Where Temple's bound loses for ¹A₁′, ³E′ and ¹E′ in HeH₃³⁺ (centred triangle, R = 1 bohr)

Two electrons move in the continuum around fixed nuclei: H(1), H(2) and H(3) form an equilateral triangle, at a distance R from He at its centre, where R = 1. In atomic units Ĥ = h₁ + h₂ + 1/r₁₂, with h = −∇²/2 − 2/r_He − 1/r_H(1) − 1/r_H(2) − 1/r_H(3). Energies omit the nuclear repulsion, 3·2/1 + 3·1/1.732 ≈ 7.732. The point group is D3h, with He at (0, 0, 0), H(1) at (1.00, 0, 0), H(2) at (−0.50, 0.87, 0) and H(3) at (−0.50, −0.87, 0). In each of the sectors ¹A₁′ (totally symmetric), ³E′ (transforming like x) and ¹E′, the levels are E₀ ≤ E₁ ≤ …, with each multiplet counted once. How is a trial function's residual spread over kinetic energy, and what does weighting it gain?

Bounds are rounded outwards (lower ones and ρ down, upper ones up), and gaps and percentages come from the printed numbers. Gaps, w and w·m are rounded up, and shares of ‖r‖² down.

Certified lower bounds on the levels of h include −4.922 (1a₁′), −2.736 (1e′), −2.074 (2a₁′), −1.453 (2e′), −1.322 (3a₁′) and −1.232 (3e′). Their sums bound the levels of Ĥ, as the repulsion is positive. Bazley's projection, 1/r₁₂ ≥ (Q r₁₂ Q)⁻¹ with Q spanned by the pairs of 39 orbitals, restores part of it:

sector | some low configurations without repulsion | Bazley's E₀ ≥ | Bazley's E₁ ≥
¹A₁′ | (1a₁′)² −9.844, 1a₁′ 2a₁′ −6.996, 1a₁′ 3a₁′ −6.244 | −8.652 | −6.302
³E′ | 1a₁′ 1e′ −7.658, 1a₁′ 2e′ −6.375, 1a₁′ 3e′ −6.154 | −6.959 | −5.889
¹E′ | 1a₁′ 1e′ −7.658, 1a₁′ 2e′ −6.375, 1a₁′ 3e′ −6.154 | −6.793 | −5.884

For a normalized ψ of K symmetrized correlated Gaussians, λ = ⟨Ĥ⟩ is an upper bound and r = (Ĥ − λ)ψ is the residual. If λ < ρ ≤ E₁, then (Ĥ − E₀)(Ĥ − ρ) ≥ 0, which gives Temple's E₀ ≥ λ − ‖r‖²/(ρ − λ). Even with half its kinetic energy, h is certified to stay above −7.2. So with T the electrons' kinetic energy and any s > 0, Ĥ + c ≥ (T + s)/2 for c = 14.4 + s/2. Dividing the product by Ĥ + c discounts the residual's short wavelengths, and gives the weighted bound E₀ ≥ λ − μ(ρ + c)/(ρ − λ) for a certified μ ≥ 2⟨r|(T + s)⁻¹|r⟩. Both norms are rounded up far enough to cover the rounding of λ.

Both norms come from m(t) = ⟨r|exp(−tT)|r⟩, in which kinetic energies above about 1/t are damped: ‖r‖² = m(0), and μ must be at least 2∫exp(−st)m(t)dt over t > 0. That integrand is convex, so trapezoids overestimate it, and any μ ≥ Σ w·m will do. The weight w is exp(−st) times the lengths of the intervals beside t, with 2/s for the unbounded one. Each sector's first table has m for several bases, and that sum for the largest, all rounded up. Its second compares some smaller bases' gaps with their error, estimated by the height δ of their λ above the best one.

¹A₁′ has ρ = −6.302, s = 5 and c = 16.9:

t | m, K = 8 | m, K = 32 | m, K = 128 | w | w·m
0 | 3.81 | 0.665 | 0.0893 | 1.00×10⁻⁶ | 8.93×10⁻⁸
1×10⁻⁶ | not computed | not computed | 0.0112 | 5.00×10⁻⁶ | 5.60×10⁻⁸
5×10⁻⁶ | not computed | not computed | 0.00372 | 1.90×10⁻⁵ | 7.07×10⁻⁸
2×10⁻⁵ | not computed | 0.190 | 0.00135 | 9.50×10⁻⁵ | 1.29×10⁻⁷
0.0001 | not computed | 0.0808 | 0.000432 | 0.000480 | 2.08×10⁻⁷
0.0005 | 1.29 | 0.0270 | 0.000129 | 0.00190 | 2.46×10⁻⁷
0.002 | 0.435 | 0.00866 | 4.45×10⁻⁵ | 0.00941 | 4.19×10⁻⁷
0.01 | 0.106 | 0.00205 | 1.16×10⁻⁵ | 0.0457 | 5.31×10⁻⁷
0.05 | 0.0212 | 0.000328 | 2.23×10⁻⁶ | 0.148 | 3.31×10⁻⁷
0.2 | 0.00302 | 4.15×10⁻⁵ | 3.18×10⁻⁷ | 0.203 | 6.46×10⁻⁸

The sum is at most 2.15×10⁻⁶. With μ = 2.15×10⁻⁶ and λ = −8.58561708 the gap is 2.15×10⁻⁶·10.598/2.28361708 ≤ 0.00000998, against Temple's 0.0893/2.28361708 ≤ 0.0392. So E₀ ∈ [−8.58562706, −8.58561708].

K | λ | δ | ‖r‖² | μ | Temple gap/δ | weighted gap/δ
2 | −8.491 | 0.0946 | 8.42 | 0.185 | 41 | 9.5
4 | −8.556 | 0.0296 | 5.76 | 0.0619 | 86 | 9.8
8 | −8.5781 | 0.00752 | 3.81 | 0.0172 | 223 | 11
16 | −8.5843 | 0.00132 | 1.69 | 0.00297 | 561 | 10
32 | −8.58547 | 0.000147 | 0.665 | 0.000356 | 1981 | 11

³E′ has ρ = −5.889, s = 5 and c = 16.9:

t | m, K = 8 | m, K = 32 | m, K = 128 | w | w·m
0 | 2.42 | 0.671 | 0.123 | 5.00×10⁻⁶ | 6.15×10⁻⁷
5×10⁻⁶ | not computed | not computed | 0.0144 | 2.00×10⁻⁵ | 2.88×10⁻⁷
2×10⁻⁵ | not computed | not computed | 0.00519 | 9.50×10⁻⁵ | 4.94×10⁻⁷
0.0001 | not computed | 0.120 | 0.00188 | 0.000480 | 9.03×10⁻⁷
0.0005 | 0.910 | 0.0445 | 0.000634 | 0.00190 | 1.21×10⁻⁶
0.002 | 0.434 | 0.0216 | 0.000267 | 0.00941 | 2.52×10⁻⁶
0.01 | 0.170 | 0.00672 | 8.54×10⁻⁵ | 0.0457 | 3.91×10⁻⁶
0.05 | 0.0491 | 0.00133 | 1.66×10⁻⁵ | 0.148 | 2.46×10⁻⁶
0.2 | 0.00809 | 0.000179 | 2.13×10⁻⁶ | 0.203 | 4.33×10⁻⁷

The sum is at most 1.29×10⁻⁵. With μ = 1.29×10⁻⁵ and λ = −6.948041 the gap is 1.29×10⁻⁵·11.011/1.059041 ≤ 0.000135, against Temple's 0.123/1.059041 ≤ 0.117. So E₀ ∈ [−6.948176, −6.948041].

K | λ | δ | ‖r‖² | μ | Temple gap/δ | weighted gap/δ
2 | −6.790 | 0.158 | 5.68 | 0.208 | 40 | 16
4 | −6.905 | 0.0430 | 4.10 | 0.0723 | 94 | 18
8 | −6.934 | 0.0140 | 2.42 | 0.0238 | 165 | 18
16 | −6.9451 | 0.00294 | 1.40 | 0.00616 | 451 | 22
32 | −6.94761 | 0.000431 | 0.671 | 0.000953 | 1471 | 23

¹E′ has ρ = −5.884, s = 5 and c = 16.9:

t | m, K = 8 | m, K = 32 | m, K = 128 | w | w·m
0 | 2.92 | 0.772 | 0.148 | 2.00×10⁻⁵ | 2.96×10⁻⁶
2×10⁻⁵ | not computed | not computed | 0.00834 | 0.000100 | 8.34×10⁻⁷
0.0001 | not computed | 0.182 | 0.00296 | 0.000480 | 1.43×10⁻⁶
0.0005 | not computed | 0.0795 | 0.00117 | 0.00190 | 2.23×10⁻⁶
0.002 | 0.607 | 0.0305 | 0.000488 | 0.00941 | 4.60×10⁻⁶
0.01 | 0.257 | 0.00781 | 0.000156 | 0.0457 | 7.13×10⁻⁶
0.05 | 0.0847 | 0.00172 | 2.85×10⁻⁵ | 0.148 | 4.22×10⁻⁶
0.2 | 0.0159 | 0.000221 | 2.78×10⁻⁶ | 0.203 | 5.65×10⁻⁷

The sum is at most 2.40×10⁻⁵. With μ = 2.40×10⁻⁵ and λ = −6.755808 the gap is 2.40×10⁻⁵·11.016/0.871808 ≤ 0.000304, against Temple's 0.148/0.871808 ≤ 0.170. So E₀ ∈ [−6.756112, −6.755808].

K | λ | δ | ‖r‖² | μ | Temple gap/δ | weighted gap/δ
1 | −6.395 | 0.361 | 6.84 | 0.475 | 37 | 28
2 | −6.592 | 0.164 | 6.15 | 0.214 | 53 | 20
4 | −6.701 | 0.0548 | 4.49 | 0.0892 | 100 | 22
8 | −6.733 | 0.0228 | 2.92 | 0.0393 | 151 | 22

At most 2.72 m(t) of ‖r‖² can lie at kinetic energies T < 1/t, so the rest lies higher. That share is shown for the largest basis, using a lower bound on its ‖r‖². The table also gives the factors by which the error and the two norms fall as K grows, and the enclosure's width relative to the ionization energy (the ion's ground energy, from a separate trial function, less this level's upper bound: −4.921 + 8.585 = 3.664 for ¹A₁′, −4.921 + 6.948 = 2.027 for ³E′, −4.921 + 6.755 = 1.834 for ¹E′).

sector | share of ‖r‖² | K | δ falls by | μ by | ‖r‖² by | width | seconds for the largest basis
¹A₁′ | 1 − 2.72·0.00372/0.0892 ≥ 88% at T > 200000 | 8 → 32 | 51 | 48 | 5.7 | 0.00027% | 74
³E′ | 1 − 2.72·0.00519/0.122 ≥ 88% at T > 50000 | 8 → 32 | 32 | 25 | 3.6 | 0.0067% | 75
¹E′ | 1 − 2.72·0.00834/0.147 ≥ 84% at T > 50000 | 2 → 8 | 7.2 | 5.4 | 2.1 | 0.017% | 71